28 free fermions in a polyomino of 13 squares

· · A B ·
· C D E ·
· F G H I
J K L M ·

A to M are unit squares. Spinless fermions fill the lowest 28 levels λₙ of the continuum −∇² in their union, which has hard walls. Bound each level and the total energy. Which level is sin πx sin πy?

Bounds are rounded outwards (lower ones down, upper ones up). Gaps and percentages come from the printed bounds.

With area 13, the Li–Yau bound on the sum is 2π×28²/13 ≥ 378.9. Cutting the region into rectangles, and freeing each side that isn't entirely wall, lowers every level. A rectangle's levels are π² times the sum of (half-waves/length)² along x and y:

piece | size | hard on | levels/π²
AB | 2×1 | left, right, top | (1/2)² + (1/2)² = 1/2; 1 + (1/2)² = 5/4; (1/2)² + (3/2)² = 5/2; (3/2)² + (1/2)² = 5/2; too high: 1 + (3/2)² = 13/4
CDEFGH | 3×2 | left | (1/6)² + 0 = 1/36; (1/2)² + 0 = 1/4; (1/6)² + (1/2)² = 5/18; (1/2)² + (1/2)² = 1/2; (5/6)² + 0 = 25/36; (5/6)² + (1/2)² = 17/18; (1/6)² + 1 = 37/36; (1/2)² + 1 = 5/4; (7/6)² + 0 = 49/36; (7/6)² + (1/2)² = 29/18; (5/6)² + 1 = 61/36; (3/2)² + 0 = 9/4; (1/6)² + (3/2)² = 41/18; (7/6)² + 1 = 85/36; (1/2)² + (3/2)² = 5/2; (3/2)² + (1/2)² = 5/2; too high: (5/6)² + (3/2)² = 53/18
I | 1×1 | right, bottom, top | (1/2)² + 1 = 5/4; too high: (3/2)² + 1 = 13/4
JKLM | 4×1 | left, right, bottom | (1/4)² + (1/2)² = 5/16; (1/2)² + (1/2)² = 1/2; (3/4)² + (1/2)² = 13/16; 1 + (1/2)² = 5/4; (5/4)² + (1/2)² = 29/16; (1/4)² + (3/2)² = 37/16; (1/2)² + (3/2)² = 5/2; (3/2)² + (1/2)² = 5/2; too high: (3/4)² + (3/2)² = 45/16

Hard partitions raise every level:

piece | size | levels/π²
AB | 2×1 | (1/2)² + 1 = 5/4; 1 + 1 = 2; (3/2)² + 1 = 13/4; too high: (1/2)² + 2² = 17/4
CDEFGHKLM | 3×3 | (1/3)² + (1/3)² = 2/9; (1/3)² + (2/3)² = 5/9; (2/3)² + (1/3)² = 5/9; (2/3)² + (2/3)² = 8/9; (1/3)² + 1 = 10/9; 1 + (1/3)² = 10/9; (2/3)² + 1 = 13/9; 1 + (2/3)² = 13/9; (1/3)² + (4/3)² = 17/9; (4/3)² + (1/3)² = 17/9; 1 + 1 = 2; (2/3)² + (4/3)² = 20/9; (4/3)² + (2/3)² = 20/9; 1 + (4/3)² = 25/9; (4/3)² + 1 = 25/9; (1/3)² + (5/3)² = 26/9; (5/3)² + (1/3)² = 26/9; (2/3)² + (5/3)² = 29/9; (5/3)² + (2/3)² = 29/9; (4/3)² + (4/3)² = 32/9; 1 + (5/3)² = 34/9; (5/3)² + 1 = 34/9; (1/3)² + 2² = 37/9; 2² + (1/3)² = 37/9; too high: (2/3)² + 2² = 40/9
I, J | 1×1 | 1 + 1 = 2; too high: 1 + 2² = 5

Crouzeix–Raviart levels μₙ on triangles of diameter at most h give 1/λₙ ≤ 1/μₙ + (0.1893h)² (Liu). This proves λ₃₀ ≥ 36.9, which lets the Lehmann–Goerisch method turn 29 piecewise polynomial Ritz functions into lower bounds. Level by level, there are four lower bounds and two upper ones:

n | ≥ cut | ≥ enclosing 5×4 box | ≥ Liu | ≥ Lehmann | ≤ Ritz | ≤ partitioned
1 | 0.27 | 1.01 | 1.85 | 1.8616 | 1.8617 | 2.20
2 | 2.46 | 2.19 | 4.03 | 4.0428 | 4.0429 | 5.49
3 | 2.74 | 2.86 | 4.97 | 5.0074 | 5.0076 | 5.49
4 | 3.08 | 4.04 | 6.59 | 6.6144 | 6.6145 | 8.78
5 | 4.93 | 4.16 | 8.33 | 8.3861 | 8.3862 | 10.97
6 | 4.93 | 5.94 | 9.45 | 9.5249 | 9.5250 | 10.97
7 | 4.93 | 6.02 | 10.47 | 10.5398 | 10.5399 | 12.34
8 | 6.85 | 6.93 | 11.74 | 11.8076 | 11.8077 | 14.26
9 | 8.01 | 7.13 | 12.60 | 12.7063 | 12.7064 | 14.26
10 | 9.32 | 8.78 | 13.91 | 13.9913 | 13.9914 | 18.65
11 | 10.14 | 9.10 | 14.83 | 14.9401 | 14.9403 | 18.65
12 | 12.33 | 10.26 | 16.06 | 16.1653 | 16.1654 | 19.74
13 | 12.33 | 10.48 | 17.08 | 17.2266 | 17.2267 | 19.74
14 | 12.33 | 11.44 | 18.60 | 18.7713 | 18.7714 | 19.74
15 | 12.33 | 11.86 | 19.60 | 19.7392 | 19.7393 | 19.74
16 | 13.43 | 12.33 | 20.20 | 20.4217 | 20.4219 | 21.94
17 | 15.90 | 13.42 | 21.02 | 21.2088 | 21.2089 | 21.94
18 | 16.72 | 14.82 | 23.71 | 23.9504 | 23.9506 | 27.42
19 | 17.88 | 15.42 | 23.92 | 24.2110 | 24.2112 | 27.42
20 | 22.20 | 15.81 | 25.16 | 25.4209 | 25.4212 | 28.52
21 | 22.48 | 16.18 | 25.68 | 26.0050 | 26.0053 | 28.52
22 | 22.82 | 16.67 | 27.84 | 28.1860 | 28.1865 | 31.81
23 | 23.30 | 17.00 | 28.67 | 29.0486 | 29.0492 | 31.81
24 | 24.67 | 18.97 | 29.19 | 29.5711 | 29.5718 | 32.08
25 | 24.67 | 19.73 | 30.93 | 31.3567 | 31.3576 | 35.10
26 | 24.67 | 19.76 | 31.84 | 32.2885 | 32.2901 | 37.29
27 | 24.67 | 19.96 | 32.64 | 33.1470 | 33.1487 | 37.29
28 | 24.67 | 21.73 | 33.53 | 33.9983 | 34.0028 | 40.58

Below, bracketing sums the cut and partitioned columns, and the finer Liu row and the last row sum theirs. The other rows are separate runs. Rows with a polynomial degree use Lehmann–Goerisch and Ritz, on meshes that are plain or graded towards the re-entrant corners. Liu's totals are compared with the last upper bound.

method | size | total ≥ | total ≤ | gap/upper | time
bracketing | 4 and 4 pieces | 385 | 603 | 36% | –
Liu, h = 0.35 | 588 edges | 456.9 | – | 14% | 70 ms
Liu, h = 0.088 | 9840 edges | 524.4 | – | 1.1% | 1.2 s
degree 2 | 173 functions | no bound, as Ritz value 29 is 39.23 | 558.7 | – | 10 ms
degree 3 | 415 functions | 515 | 533 | 3.4% | 40 ms
degree 3, graded | 823 functions | 522.5 | 531.4 | 1.7% | 60 ms
degree 5, graded | 3531 functions | 530.138 | 530.153 | 0.0028% | 0.3 s

The function sin πx sin πy vanishes on every grid line, so 2π² = 19.739… is an exact level. Only the enclosure of λ₁₅ contains it, so it is that level, and simple. It has 13 nodal domains, where Courant's theorem allows 15.